Spin-polarized electrons in a Landau level at ν = 1/4 with V₁, V₃ and V₅ repulsion: bounds in the thermodynamic limit

Spin-polarized electrons are restricted to a Landau level of the infinite plane, at filling ν = 1/4. Pairs of relative angular momentum m have the energies V₁ = 1, V₃ = 1 and V₅ = 1, and the others none. The magnetic length is 1. Bound e, the least energy per particle of a translation-invariant state.

Bounds are rounded outwards (lower ones down, upper ones up). Gaps come from the printed numbers.

Uniform Hartree–Fock has e₀ = 2ν Σ V_m = 1.5. Fourier components b_G of the local filling add Σ b_G² U(G)/(2ν), where U = 4 Σ V_m L_m(G²) exp(−G²/2) = (12 − 36 G² + 26 G⁴ − (22/3) G⁶ + (5/6) G⁸ − (1/30) G¹⁰) exp(−G²/2). These periodic states (the crystals are triangular), averaged over translations, bound e from above. Each shows its first shells with |b_G| > 0.002, with U at the unrounded G, and r collects the other shells and the rounding.
Stripes of wave number 1.1, G ≈ 1.10, 2.20, 3.30: e₀ + 2·[2·0.225²·(−2.613) + 2·0.159²·(−1.410) + 2·0.075²·(−0.659) + r] ≤ 0.813, with r ≈ −0.0007.
Electron crystal, G ≈ 1.35, 2.33, 2.69: e₀ + 2·[6·0.159²·(−1.274) + 6·0.064²·(−1.580) + 6·0.041²·(−1.125) + r] ≤ 1.011, with r ≈ −0.0012.
Two-electron bubbles, G ≈ 0.95, 1.65, 1.90: e₀ + 2·[6·0.154²·(−2.663) + 6·0.041²·(−0.124) + 6·0.009²·(−0.514) + r] ≤ 0.665, with r ≈ −0.0371.
Three-electron bubbles, G ≈ 0.78, 1.35, 1.56: e₀ + 2·[6·0.153²·(−1.311) + 6·0.037²·(−1.274) + 6·0.005²·(−0.291) + r] ≤ 1.024, with r ≈ −0.0438.

The pair projector on m has the Fourier transform 4π L_m(q²) exp(−q²/2), with Laguerre's L_m. A positive-definite interaction costs at least its Hartree energy less its self-energy, which for that projector is ν − (−1)^m per particle. Pairs with even m don't occur, so their energies can be changed freely, and the others can be lowered. So use any pair energies w_m with w_m ≤ V_m for odd m and P(x) = Σ w_m L_m(x) ≥ 0 for x = q² ≥ 0. Then e ≥ −(3/4) Σ_even w_m + (5/4) Σ_odd w_m.
With w₀, …, w₁₂ = 1.527, 1, 0.72, 0.499, 0.341, 0.174, 0.143, 0, 0.039, 0, −0.017, −0.001, 0.005, Σ w_m L_m(x) = 4.43 − 7.22 x + 8.75 x²/2! − 7.542 x³/3! + 4.661 x⁴/4! − 2.43 x⁵/5! + 1.823 x⁶/6! − 1.902 x⁷/7! + 1.584 x⁸/8! − 0.875 x⁹/9! + 0.302 x¹⁰/10! − 0.059 x¹¹/11! + 0.005 x¹²/12!. An exact root count shows P ≥ 0, with local minima of 0.0011 at q ≈ 1.34, 0.015 at q ≈ 2.50, 0.076 at q ≈ 3.27, 1.0 at q ≈ 4.02 and 88877 at q ≈ 6.30. So e ≥ (−3/4)·2.758 + (5/4)·1.672 ≥ 0.021.

The table gives the best such bound, with w_m to six places, as more m are used, so its rows are separate certificates that can beat the more coarsely rounded working above. It also describes the dual optimum (uncertified): the rings where P = 0, which carry all its structure factor, and its pairs per particle in each channel, which would be 1/2 without correlations.
m ≤ | e ≥ | gap | first rings, q | pairs, m = 1, 3, … | time
0 | 0.000 | 80% | – | – | 6 ms
2 | 0.000 | 80% | – | – | 0.1 s
4 | 0.000 | 80% | – | – | 0.1 s
6 | 0.000 | 80% | – | – | 0.5 s
8 | 0.000 | 80% | – | – | 0.4 s
12 | 0.027 | 76% | 1.34, 2.50, 3.30 | 0.03, 0, 0, 3.12 | 0.5 s
20 | 0.052 | 73% | 1.31, 2.25, 2.49 | 0.05, 0, 0, 2.76 | 0.6 s
32 | 0.055 | 73% | 1.31, 2.28, 2.62 | 0.06, 0, 0, 2.73 | 2 s
So 0.055 ≤ e ≤ 0.665, with the lower bound from the row m ≤ 32, whose own certificate isn't printed. Gaps are shares of e₀ − 0.665 = 0.835, and include the trial state's error.

Other fillings, with m ≤ 20:
ν | e ≥ | e ≤ | best state tried
1/6 | 0.000 | 0.169 | electron crystal
1/3 | 0.426 | 1.248 | two-electron bubbles
2/5 | 0.795 | 1.705 | three-electron bubbles
1/2 | 1.484 | 2.427 | stripes of wave number 1